A particle in a wavy disc with the harmonics 3 and 4

A hard wall follows (ρ cos t, ρ sin t), with ρ = 1 + 0.05 cos 3t − 0.1 cos 4t. Bound the lowest eigenvalue λ of the continuum −∇² inside.

Bounds, including those on the sums u and v, are rounded outwards (lower ones down, upper ones up). Percentages come from the printed bounds.

The area is 1.00625π, so Faber–Krahn gives λ ≥ 5.747. In polar coordinates, these two sums solve −∇²ψ = k²ψ exactly, for k = 2.4 and 2.52:

u = J₀(2.4r) + 0.04 J₁(2.4r) cos θ + 0.02 J₂(2.4r) cos 2θ + 0.26 J₃(2.4r) cos 3θ − 2 J₄(2.4r) cos 4θ − 0.69 J₅(2.4r) cos 5θ − 0.07 J₆(2.4r) cos 6θ + 37 J₇(2.4r) cos 7θ
v = J₀(2.52r) + 0.04 J₁(2.52r) cos θ − 0.01 J₂(2.52r) cos 2θ + 0.35 J₃(2.52r) cos 3θ − 1.6 J₄(2.52r) cos 4θ − 0.47 J₅(2.52r) cos 5θ − 0.14 J₆(2.52r) cos 6θ + 23 J₇(2.52r) cos 7θ

Along the part of the wall that symmetry doesn't repeat, with each term rounded to four decimals and left out if that gives zero:

t | r | u on the wall | v on the wall
0° | 0.950 | 0.0664 + 0.0217 + 0.0082 + 0.0459 − 0.1079 − 0.0089 − 0.0002 + 0.0156 = 0.0408 | 0.0056 + 0.0209 − 0.0043 + 0.0690 − 0.1020 − 0.0075 − 0.0005 + 0.0134 = −0.0054
15° | 0.985 | 0.0209 + 0.0204 + 0.0074 + 0.0352 − 0.0612 − 0.0027 − 0.0051 = 0.0149 | −0.0399 + 0.0194 − 0.0038 + 0.0528 − 0.0577 − 0.0023 − 0.0044 = −0.0359
30° | 1.050 | −0.0583 + 0.0170 + 0.0045 + 0.0758 + 0.0121 + 0.0003 − 0.0262 = 0.0252 | −0.1182 + 0.0159 − 0.0023 + 0.0712 + 0.0102 + 0.0008 − 0.0225 = −0.0449
45° | 1.065 | −0.0754 + 0.0137 − 0.0417 + 0.1587 + 0.0105 + 0.0235 = 0.0893 | −0.1349 + 0.0126 − 0.0621 + 0.1489 + 0.0089 + 0.0201 = −0.0065
60° | 1.000 | 0.0025 + 0.0104 − 0.0043 − 0.0515 + 0.0643 − 0.0056 − 0.0002 + 0.0110 = 0.0266 | −0.0583 + 0.0098 + 0.0022 − 0.0771 + 0.0606 − 0.0047 − 0.0006 + 0.0094 = −0.0587
75° | 0.915 | 0.1131 + 0.0058 − 0.0068 − 0.0297 − 0.0473 − 0.0072 − 0.0117 = 0.0162 | 0.0529 + 0.0056 + 0.0036 − 0.0448 − 0.0448 − 0.0061 − 0.0101 = −0.0437
90° | 0.900 | 0.1327 − 0.0077 − 0.0894 + 0.0001 = 0.0357 | 0.0729 + 0.0041 − 0.0848 + 0.0003 = −0.0075
105° | 0.985 | 0.0209 − 0.0055 − 0.0074 + 0.0352 − 0.0612 + 0.0101 + 0.0192 = 0.0113 | −0.0399 − 0.0052 + 0.0038 + 0.0528 − 0.0577 + 0.0086 + 0.0165 = −0.0211
120° | 1.100 | −0.1154 − 0.0092 − 0.0046 + 0.0631 + 0.0883 + 0.0086 − 0.0004 − 0.0206 = 0.0098 | −0.1734 − 0.0084 + 0.0024 + 0.0936 + 0.0827 + 0.0072 − 0.0010 − 0.0176 = −0.0145
135° | 1.135 | −0.1533 − 0.0123 + 0.0476 + 0.1956 − 0.0139 − 0.0358 = 0.0279 | −0.2094 − 0.0110 + 0.0703 + 0.1826 − 0.0117 − 0.0305 = −0.0097
150° | 1.050 | −0.0583 − 0.0170 + 0.0045 + 0.0758 − 0.0121 + 0.0003 + 0.0262 = 0.0194 | −0.1182 − 0.0159 − 0.0023 + 0.0712 − 0.0102 + 0.0008 + 0.0225 = −0.0521
165° | 0.915 | 0.1131 − 0.0215 + 0.0068 − 0.0297 − 0.0473 + 0.0019 + 0.0031 = 0.0264 | 0.0529 − 0.0208 − 0.0036 − 0.0448 − 0.0448 + 0.0016 + 0.0027 = −0.0568
180° | 0.850 | 0.2009 − 0.0230 + 0.0072 − 0.0352 − 0.0730 + 0.0053 − 0.0001 − 0.0074 = 0.0747 | 0.1428 − 0.0225 − 0.0038 − 0.0533 − 0.0694 + 0.0045 − 0.0002 − 0.0064 = −0.0083

A fine grid with a bound on the second derivative proves u ≥ 0.0061 and v ≤ −0.0054 on the whole wall. As v(0) = 1, a nodal domain of v lies inside, so λ ≤ 2.52² = 6.3504. If u were negative somewhere inside, that nodal domain would have the level 2.4², and so by Faber–Krahn an area of at least 1.004π. For r ≤ 0.1, |Jₘ(x)| ≤ (x/2)ᵐ/m! gives u ≥ J₀(0.24) − 0.006 > 0. The remaining area 0.99625π is too small. So u is positive, and by Barta λ ≥ 2.4² = 5.76. Linear programs for the coefficients, which must leave a margin for the gaps in the grid, give:

highest order | lower | upper | gap/upper | time
0 | 4.46 | 8.01 | 44% | 0.2 s
1 | 4.72 | 7.32 | 36% | 0.4 s
2 | 4.72 | 7.23 | 35% | 0.2 s
4 | 5.78 | 6.33 | 8.7% | 0.3 s
7 | 5.82 | 6.28 | 7.3% | 0.6 s
11 | 5.97 | 6.12 | 2.5% | 0.8 s
17 | 6.025 | 6.069 | 0.72% | 1.1 s

The best lower bound, 6.025, beats Faber–Krahn by 4.8%.